Gap of a frustration-free condensate with 4 modes

N bosons with annihilators a, b, c, d have the Hamiltonian H/N, where H = 2B₁†B₁ + B₂†B₂ + 2B₃†B₃ + B₄†B₄ + B₅†B₅ + B₆†B₆ and
B₁ = a² − ab
B₂ = a² − b²
B₃ = ab − b²
B₄ = ad − bd
B₅ = ad − 2c²
B₆ = bd − 2c²
Bound the least nonzero level Δ as N → ∞.

All bounds are rounded outwards (lower ones down, upper ones up).

H is a sum of positive terms hᵢⱼ, one for each pair of particles. On monomials in the creation operators it acts by differentiation, and is an integer matrix. It conserves n(c) + 2n(d). Two particles: H = [[6,−2,−2], [−4,4,−4], [−2,−2,6]] on a²,ab,b²; H = [[2,−1,−4], [−1,2,−4], [−2,−2,16]] on ad,bd,c²; and H = 0 on any other pair. So a pair term has norm 17.

Upper bounds. A condensate φ on which every B vanishes has zero energy. Move one boson to an eigenvector of the weighted sum of ∇B∇Bᵀ/|φ|². That state is an eigenstate of H/N up to an error of order 1/√N, so each nonzero eigenvalue x is at least Δ. A search for condensates with low x gave these examples. By amplitudes a:b:c:d,
0:0:0:1 has [[2,−1,0,0], [−1,2,0,0], [0,0,0,0], [0,0,0,0]], x²(x − 1)(x − 3) = 0, so Δ ≤ 1.
1:1:0:0 has [[4,−4,0,0], [−4,4,0,0], [0,0,0,0], [0,0,0,1]], x²(x − 1)(x − 8) = 0, so Δ ≤ 1.
18:18:3:1 has [[2594,−2593,−12,18], [−2593,2594,−12,18], [−12,−12,288,−432], [18,18,−432,648]]/658, x²(658x − 937)(94x − 741) = 0, so Δ ≤ 937/658.
1:1:1:2 has [[16,−12,−8,2], [−12,16,−8,2], [−8,−8,32,−8], [2,2,−8,2]]/7, x²(x − 4)(7x − 38) = 0, so Δ ≤ 4.
1:1:2:8 has [[68,−36,−32,4], [−36,68,−32,4], [−32,−32,64,−8], [4,4,−8,1]]/35, x²(35x − 97)(35x − 104) = 0, so Δ ≤ 97/35.

Lower bounds. H² sums products of pair terms that coincide (≥ 0), share one particle (T) or are disjoint (R ≥ 0). If T + tR ≥ κH for n particles and some fixed t, averaging over the n-subsets of N particles gives T + tR(n − 3)/(N − 3) ≥ κH(N − 2)/(n − 2). For large N the left side is at most H², so Δ ≥ κ/(n − 2). For n = 3, κ is the least generalized eigenvalue away from the zero mode. On the classes of connected states on which H acts:
a³,a²b,ab²,b³: H = [[18,−4,−2,0], [−12,14,−8,−6], [−6,−8,14,−12], [0,−2,−4,18]], T = [[240,−80,−16,48], [−240,208,−112,−48], [−48,−112,208,−240], [48,−16,−80,240]], (κ − 8)(κ − 16)² = 0, κ = 8
a²c,abc,b²c: H = [[6,−2,−2], [−4,4,−4], [−2,−2,6]], T = [[0,0,0], [0,0,0], [0,0,0]], κ² = 0, κ = 0
a²d,abd,ac²,b²d,bc²: H = [[10,−3,−4,−2,0], [−6,8,−4,−6,−4], [−4,−2,16,0,0], [−2,−3,0,10,−4], [0,−2,0,−4,16]], T = [[64,−28,−24,−6,20], [−56,58,−4,−56,−4], [−24,−2,8,20,8], [−6,−28,20,64,−24], [20,−2,8,−24,8]], (κ − 1)(7κ − 57)(11κ² − 48κ − 121) = 0, κ = (24 − √1907)/11
acd,bcd,c³: H = [[2,−1,−12], [−1,2,−12], [−2,−2,48]], T = [[16,16,−384], [16,16,−384], [−64,−64,1536]], κ(κ − 32) = 0, κ = 0
ad²,bd²,c²d: H = [[4,−2,−4], [−2,4,−4], [−4,−4,16]], T = [[10,−8,−4], [−8,10,−4], [−4,−4,16]], (κ − 1)(κ − 3) = 0, κ = 1
That proves nothing.
For n = 4, t = 1, κ is the least generalized eigenvalue away from the zero mode. On the worst classes of connected states on which H acts:
a³d,a²bd,a²c²,ab²d,abc²,b³d,b²c²: H = [[24,−5,−4,−2,0,0,0], [−15,20,−4,−10,−4,−6,0], [−6,−2,22,0,−2,0,−2], [−6,−10,0,20,−4,−15,−4], [0,−4,−4,−4,20,0,−4], [0,−2,0,−5,0,24,−4], [0,0,−2,−2,−2,−6,22]], T + R = [[504,−164,−96,−22,36,60,16], [−492,460,−24,−268,−44,−66,88], [−144,−12,208,44,−56,24,−64], [−66,−268,88,460,−44,−492,−24], [108,−44,−112,−44,144,108,−112], [60,−22,16,−164,36,504,−96], [24,44,−64,−12,−56,−144,208]], (κ − 2)(11κ − 290)(59κ² − 1396κ + 7132)(91κ² − 3090κ + 21112) = 0, κ = 2
a²cd,abcd,ac³,b²cd,bc³: H = [[10,−3,−12,−2,0], [−6,8,−12,−6,−12], [−4,−2,48,0,0], [−2,−3,0,10,−12], [0,−2,0,−4,48]], T + R = [[96,−12,−456,−6,60], [−24,90,−396,−24,−396], [−152,−66,1560,20,24], [−6,−12,60,96,−456], [20,−66,24,−152,1560]], (7κ − 57)(κ − 33)(11κ² − 400κ + 1415) = 0, κ = 3.971
a²d²,abd²,ac²d,b²d²,bc²d,c⁴: H = [[14,−4,−4,−2,0,0], [−8,12,−4,−8,−4,0], [−8,−4,18,0,−1,−24], [−2,−4,0,14,−4,0], [0,−4,−1,−8,18,−24], [0,0,−2,0,−2,96]], T + R = [[164,−72,−44,−8,28,96], [−144,156,−16,−144,−16,192], [−88,−16,136,56,24,−2304], [−8,−72,28,164,−44,96], [56,−16,24,−88,136,−2304], [16,16,−192,16,−192,7680]], (κ − 15)(68κ² − 977κ + 2224)(κ² − 83κ + 224) = 0, κ = (83 − √5993)/2
acd²,bcd²,c³d: H = [[4,−2,−12], [−2,4,−12], [−4,−4,48]], T + R = [[42,24,−396], [24,42,−396], [−132,−132,1584]], (κ − 3)(κ − 33) = 0, κ = 3
ad³,bd³,c²d²: H = [[6,−3,−4], [−3,6,−4], [−6,−6,16]], T + R = [[30,−24,−8], [−24,30,−8], [−12,−12,32]], (κ − 2)(κ − 6) = 0, κ = 2
So Δ ≥ 1.

Lower bounds on Δ as n grows. Knabe's version uses only the n-particle gap ε and the pair term's norm, and the other columns are κ/(n − 2):
n | largest matrix | gap ε of H ≥ | Knabe (ε − 17)/(n − 2) | t = 0 | t = 1 | t = 100 | seconds
3 | 5 | 3 | none | fails (≈ −1.8) | fails (≈ −1.8) | fails (≈ −1.8) | 0.03
4 | 7 | 6 | none | fails (≈ −0.37) | 1 | 1 | 0.06
5 | 9 | 9 | none | 0.339 | 1 | 1 | 0.09
7 | 15 | 15 | none | 1 | 1 | 1 | 0.1
10 | 26 | 24 | 7/8 | 1 | 1 | 1 | 0.2
15 | 51 | 30 | 1 | 1 | 1 | 1 | 0.8
25 | 126 | 40 | 1 | 1 | 1 | 1 | 12

So Δ = 1 exactly. A worst state (uncertified) at n = 25, t = 100 has mean composition 47:47:3:3%, against 50:50:0:0% for the nearest tied best condensate above.